Low levels of a sum of two powers, bounded by tangent power laws

In the continuum in three dimensions, H = −∇² + V(r) (ħ = 1, mass ½), with V(r) = r⁴ + 0.2√r. A level (n,ℓ) has n radial nodes and angular momentum ℓ. Bound (0,0), (0,1), (1,1), (0,3), (2,0), (0,4), (2,1), (1,3) and (3,0), with errors relative to each level's kinetic energy.

Bounds are rounded outwards (lower ones down, upper ones up). Errors and gaps come from the printed numbers.

Here V′ = 0.1/√r + 4r³ is positive, and V″ = 12r² − 0.05/r^(3/2). If V is a convex function of h(r), each tangent c + a h lies below V and bounds every level from below, by min–max. Concavity gives upper bounds. Any contact radius t is valid. The tables round the best t, and give the tangent's a and c, the level in the potential a h, and the bound that results. Errors are measured from the middle of the node count's intervals, in the last table.

For h = −1/r, rV″ + 2V′ = 0.15/√r + 20r³ is positive, so V is convex in h. Then a = 0.1t^(3/2) + 4t⁵ and c = 0.3√t + 5t⁴. The Coulomb levels give E ≥ c − 0.25a²/N², with N = n + ℓ + 1. This is best where t³V′ = 0.1t^(5/2) + 4t⁶ equals 2N².
level | N | t | a | c | level of a h | lower | error
(0,0) | 1 | 0.89 | 2.318 | 3.420 | −1.343 | 2.07 | 75%
(0,1) | 2 | 1.12 | 7.168 | 8.185 | −3.211 | 4.97 | 49%
(1,1) | 3 | 1.28 | 13.89 | 13.76 | −5.36 | 8.4 | 73%
(0,3) | 4 | 1.41 | 22.46 | 20.119 | −7.882 | 12.23 | 29%
(2,0) | 3 | 1.28 | 13.89 | 13.76 | −5.36 | 8.4 | 92%
(0,4) | 5 | 1.52 | 32.642 | 27.06 | −10.66 | 16.4 | 24%
(2,1) | 4 | 1.41 | 22.46 | 20.12 | −7.88 | 12.2 | 82%
(1,3) | 5 | 1.52 | 32.642 | 27.06 | −10.66 | 16.4 | 55%
(3,0) | 4 | 1.41 | 22.46 | 20.12 | −7.88 | 12.2 | 94%

For h = √r, rV″ + V′/2 = 14r³ is positive, so V is convex in h. Then a = 0.2 + 8t^(7/2) and c = −7t⁴. By scaling, E ≥ c + ε a^(4/5), where ε is a node-count bound for −∇² + √r.
level | ε | t | a | c | level of a h | lower | error
(0,0) | 1.8333 | 0.97 | 7.391 | −6.197 | 9.082 | 2.88 | 43%
(0,1) | 2.3004 | 1.17 | 14.059 | −13.117 | 19.062 | 5.94 | 29%
(1,1) | 2.8543 | 1.41 | 26.83 | −27.67 | 39.66 | 11.9 | 41%
(0,3) | 2.9544 | 1.45 | 29.568 | −30.944 | 44.374 | 13.43 | 17%
(2,0) | 3.0511 | 1.49 | 32.50 | −34.50 | 49.43 | 14.9 | 46%
(0,4) | 3.2123 | 1.55 | 37.29 | −40.40 | 58.09 | 17.6 | 15%
(2,1) | 3.2858 | 1.58 | 39.863 | −43.62 | 62.68 | 19.0 | 43%
(1,3) | 3.3575 | 1.61 | 42.56 | −47.03 | 67.49 | 20.4 | 31%
(3,0) | 3.4521 | 1.65 | 46.36 | −51.88 | 74.30 | 22.4 | 46%

For h = r⁴, rV″ − 3V′ = −0.35/√r is negative, so V is concave in h. Then a = 0.025/t^(7/2) + 1 and c = 0.175√t. By scaling, E ≤ c + ε a^(1/3), where ε is a node-count bound for −∇² + r⁴.
level | ε | t | a | c | level of a h | upper | error
(0,0) | 3.7997 | 1.06 | 1.020388 | 0.1802 | 3.8253 | 4.006 | 0.88%
(0,1) | 7.1085 | 1.24 | 1.01178 | 0.1949 | 7.1363 | 7.332 | 0.33%
(1,1) | 16.033 | 1.52 | 1.00577 | 0.2158 | 16.0638 | 16.280 | 0.27%
(0,3) | 14.924 | 1.49 | 1.0061914 | 0.21361 | 14.95474 | 15.1684 | 0.10%
(2,0) | 21.239 | 1.63 | 1.00452 | 0.2234 | 21.2710 | 21.495 | 0.28%
(0,4) | 19.302 | 1.59 | 1.004932 | 0.22067 | 19.33368 | 19.5544 | 0.068%
(2,1) | 26.351 | 1.72 | 1.00375 | 0.2295 | 26.3839 | 26.614 | 0.20%
(1,3) | 25.472 | 1.71 | 1.00382 | 0.2288 | 25.5044 | 25.734 | 0.13%
(3,0) | 32.099 | 1.81 | 1.00313 | 0.2354 | 32.1325 | 32.368 | 0.19%

A validated node count gives the true levels. They are shown with the gap between the best bounds above, the uncertified kinetic energy and mean radius, and the local power 1 + rV″/V′ there:
level | E between | envelope gap | ⟨T⟩ | ⟨r⟩ | power
(0,0) | 3.9834 and 3.9835 | 44% | 2.55 | 0.880 | 3.87
(0,1) | 7.3161 and 7.3162 | 29% | 4.76 | 1.10 | 3.94
(1,1) | 16.2509 and 16.2510 | 41% | 10.7 | 1.26 | 3.96
(0,3) | 15.15839 and 15.15840 | 17% | 9.97 | 1.40 | 3.97
(2,0) | 21.4554 and 21.4555 | 46% | 14.2 | 1.29 | 3.96
(0,4) | 19.54561 and 19.54562 | 15% | 12.9 | 1.51 | 3.98
(2,1) | 26.5781 and 26.5782 | 43% | 17.6 | 1.39 | 3.97
(1,3) | 25.7119 and 25.7120 | 31% | 17.0 | 1.49 | 3.98
(3,0) | 32.3265 and 32.3266 | 47% | 21.4 | 1.43 | 3.98

Of the eight steps between these levels in order of energy, the envelopes prove (0,0) < (0,1), (0,1) < (0,3) and (1,1) < (0,4). Convexity in −1/r itself (Baumgartner–Grosse–Martin) puts (2,0) above (1,1), (1,3) above (0,4) and (3,0) above (2,1), in fact by 5.2, 6.2 and 5.7.